Slicing a valley into transverse oscillators

(a) A particle in two dimensions has H = −∇² + V with V = 2x⁴ + 2x + (x²/2 + 1/2)²(y − x)² (ħ²/2m = 1). E₀ is its lowest energy. Bound E₀ from below by solving for y at fixed x, and from above by a trial state.
(b) As in (a), with V = 2x⁴ + 2x + (x² + 1/2)²(y − x)².
(c) As in (a), with V = 2x⁴ + 2x + (4x² + 1/2)²(y − x)².

Bounds are rounded outwards (lower ones down, upper ones up). Gaps and percentages come from the rounded numbers as printed.

(a) At fixed x the y oscillator has energy at least x²/2 + 1/2. So E₀ is at least the lowest level of a particle on the line, for which now V = 2x⁴ + x²/2 + 2x + 1/2. For real W(x), integrating ‖ψ′ + Wψ‖² by parts gives H = A†A + U, with A = d/dx + W and U = V + W′ − W². As A†A ≥ 0, E₀ ≥ inf U, and a number lies under U if the difference can be written with no negative term.

With W = ax², U = (2 − a²)x⁴ + x²/2 + (2a + 2)x + 1/2, and inf U is largest near a = −1.00. For W = −x²,
  W′ = −2x and W² = x⁴
  U = x⁴ + x²/2 + 1/2
  U − 1/2 = x⁴ + x²/2 ≥ 0
so E₀ ≥ 1/2 = 0.5.

With W = bx + a, U = 2x⁴ + (1/2 − b²)x² + (2 − 2ab)x − a² + b + 1/2, and inf U is largest near a = 0.639 and b = 1.56. For W = 8x/5 + 3/5,
  W′ = 8/5 and W² = 64x²/25 + 48x/25 + 9/25
  U = 2x⁴ − 103x²/50 + 2x/25 + 87/50
  U − 28/25 = 2x⁴ − 103x²/50 + 2x/25 + 31/50 = 2(x² − 11/20)² + (7/50)(x + 2/7)² + 1/280 ≥ 0
so E₀ ≥ 28/25 = 1.12.

With W = kx² + bx + a, U = (2 − k²)x⁴ − 2bkx³ + (−2ak − b² + 1/2)x² + (−2ab + 2k + 2)x − a² + b + 1/2, and inf U is largest near a = 0.493, b = 1.29 and k = −0.566. For W = −x²/2 + 5x/4 + 1/2,
  W′ = 5/4 − x and W² = x⁴/4 − 5x³/4 + 17x²/16 + 5x/4 + 1/4
  U = 7x⁴/4 + 5x³/4 − 9x²/16 − x/4 + 3/2
  U − 11/8 = 7x⁴/4 + 5x³/4 − 9x²/16 − x/4 + 1/8 = (7/4)(x² + 5x/14 − 1/4)² + (5/56)(x + 7/20)² + 3/640 ≥ 0
so E₀ ≥ 11/8 > 1.37.

Upper bound, in the plane. Under ψ², let x and y − κx be independent Gaussians with variances α and β, and means x₀ and 0. The Gaussian has ⟨H⟩ = 1/(4α) + 1/(4β) + κ²/(4β) + 2x₀⁴ + 12x₀²α + 6α² + 2x₀ + β(x₀⁴/4 + 3x₀²α/2 + x₀²/2 + 3α²/4 + α/2 + 1/4) + (1 − κ)²(x₀⁶/4 + 15x₀⁴α/4 + x₀⁴/2 + 45x₀²α²/4 + 3x₀²α + 15α³/4 + x₀²/4 + 3α²/2 + α/4), and α = 1/4, β = 3/4, κ = 1/2 and x₀ = −1/4 give E₀ ≤ 1 + 1/3 + 1/12 + 9/128 + 1467/4096 + 5357/65536 < 1.93.

So 1.37 ≤ E₀ ≤ 1.93, a gap of 20% of the zero-point energy (2.77). Numerically (uncertified) E₀ ≈ 1.822. On the same scale the lower bounds 0.50, 1.12 and 1.37 miss it by 48%, 25% and 16%, and the upper by 3.9%. The problem on the line has its level near 1.687, so slicing causes 30% of the best lower bound's miss.

(b) At fixed x the y oscillator has energy at least x² + 1/2. So E₀ is at least the lowest level of a particle on the line, for which now V = 2x⁴ + x² + 2x + 1/2.

With W = ax, U = 2x⁴ + (1 − a²)x² + 2x + a + 1/2, and inf U is largest near a = 1.13. For W = x,
  W′ = 1 and W² = x²
  U = 2x⁴ + 2x + 3/2
  U − 11/20 = 2x⁴ + 2x + 19/20 = 2(x² − 2/5)² + (8/5)(x + 5/8)² + 1/200 ≥ 0
so E₀ ≥ 11/20 = 0.55.

With W = bx + a, U = 2x⁴ + (1 − b²)x² + (2 − 2ab)x − a² + b + 1/2, and inf U is largest near a = 0.604 and b = 1.66. For W = 8x/5 + 3/5,
  W′ = 8/5 and W² = 64x²/25 + 48x/25 + 9/25
  U = 2x⁴ − 39x²/25 + 2x/25 + 87/50
  U − 11/8 = 2x⁴ − 39x²/25 + 2x/25 + 73/200 = 2(x² − 2/5)² + (1/25)(x + 1)² + 1/200 ≥ 0
so E₀ ≥ 11/8 > 1.37.

With W = kx² + bx + a, U = (2 − k²)x⁴ − 2bkx³ + (−2ak − b² + 1)x² + (−2ab + 2k + 2)x − a² + b + 1/2, and inf U is largest near a = 0.474, b = 1.44 and k = −0.504. For W = −x²/2 + 3x/2 + 1/2,
  W′ = 3/2 − x and W² = x⁴/4 − 3x³/2 + 7x²/4 + 3x/2 + 1/4
  U = 7x⁴/4 + 3x³/2 − 3x²/4 − x/2 + 7/4
  U − 31/20 = 7x⁴/4 + 3x³/2 − 3x²/4 − x/2 + 1/5 = (7/4)(x² + 3x/7 − 1/3)² + 2x²/21 + 1/180 ≥ 0
so E₀ ≥ 31/20 = 1.55.

Upper bound, in the plane. The Gaussian has ⟨H⟩ = 1/(4α) + 1/(4β) + κ²/(4β) + 2x₀⁴ + 12x₀²α + 6α² + 2x₀ + β(x₀⁴ + 6x₀²α + x₀² + 3α² + α + 1/4) + (1 − κ)²(x₀⁶ + 15x₀⁴α + x₀⁴ + 45x₀²α² + 6x₀²α + 15α³ + x₀²/4 + 3α² + α/4), and α = 1/5, β = 4/5, κ = 3/5 and x₀ = −1/5 give E₀ ≤ 5/4 + 5/16 + 9/80 − 38/625 + 1649/3125 + 26654/390625 < 2.22.

So 1.55 ≤ E₀ ≤ 2.22, a gap of 22% of the zero-point energy (3.01). Numerically (uncertified) E₀ ≈ 2.067. On the same scale the lower bounds 0.55, 1.37 and 1.55 miss it by 50%, 23% and 17%, and the upper by 5.1%. The problem on the line has its level near 1.847, so slicing causes 43% of the best lower bound's miss.

(c) At fixed x the y oscillator has energy at least 4x² + 1/2. So E₀ is at least the lowest level of a particle on the line, for which now V = 2x⁴ + 4x² + 2x + 1/2.

With W = ax, U = 2x⁴ + (4 − a²)x² + 2x + a + 1/2, and inf U is largest near a = 1.80. For W = 2x,
  W′ = 2 and W² = 4x²
  U = 2x⁴ + 2x + 5/2
  U − 31/20 = 2x⁴ + 2x + 19/20 = 2(x² − 2/5)² + (8/5)(x + 5/8)² + 1/200 ≥ 0
so E₀ ≥ 31/20 = 1.55.

With W = bx + a, U = 2x⁴ + (4 − b²)x² + (2 − 2ab)x − a² + b + 1/2, and inf U is largest near a = 0.445 and b = 2.25. For W = 11x/5 + 2/5,
  W′ = 11/5 and W² = 121x²/25 + 44x/25 + 4/25
  U = 2x⁴ − 21x²/25 + 6x/25 + 127/50
  U − 93/40 = 2x⁴ − 21x²/25 + 6x/25 + 43/200 = 2(x² − 1/4)² + (4/25)(x + 3/4)² ≥ 0
so E₀ ≥ 93/40 > 2.32.

Upper bound, in the plane. The Gaussian has ⟨H⟩ = 1/(4α) + 1/(4β) + κ²/(4β) + 2x₀⁴ + 12x₀²α + 6α² + 2x₀ + β(16x₀⁴ + 96x₀²α + 4x₀² + 48α² + 4α + 1/4) + (1 − κ)²(16x₀⁶ + 240x₀⁴α + 4x₀⁴ + 720x₀²α² + 24x₀²α + 240α³ + x₀²/4 + 12α² + α/4), and α = 1/6, β = 1/3, κ = 2/3 and x₀ = −1/12 give E₀ ≤ 3/2 + 3/4 + 1/3 + 145/10368 + 3097/3888 + 309169/1679616 < 3.58.

So 2.32 ≤ E₀ ≤ 3.58, a gap of 30% of the zero-point energy (4.15). Numerically (uncertified) E₀ ≈ 3.210. On the same scale the lower bounds 1.55 and 2.32 miss it by 40% and 21%, and the upper by 8.9%. The problem on the line has its level near 2.625, so slicing causes 66% of the best lower bound's miss.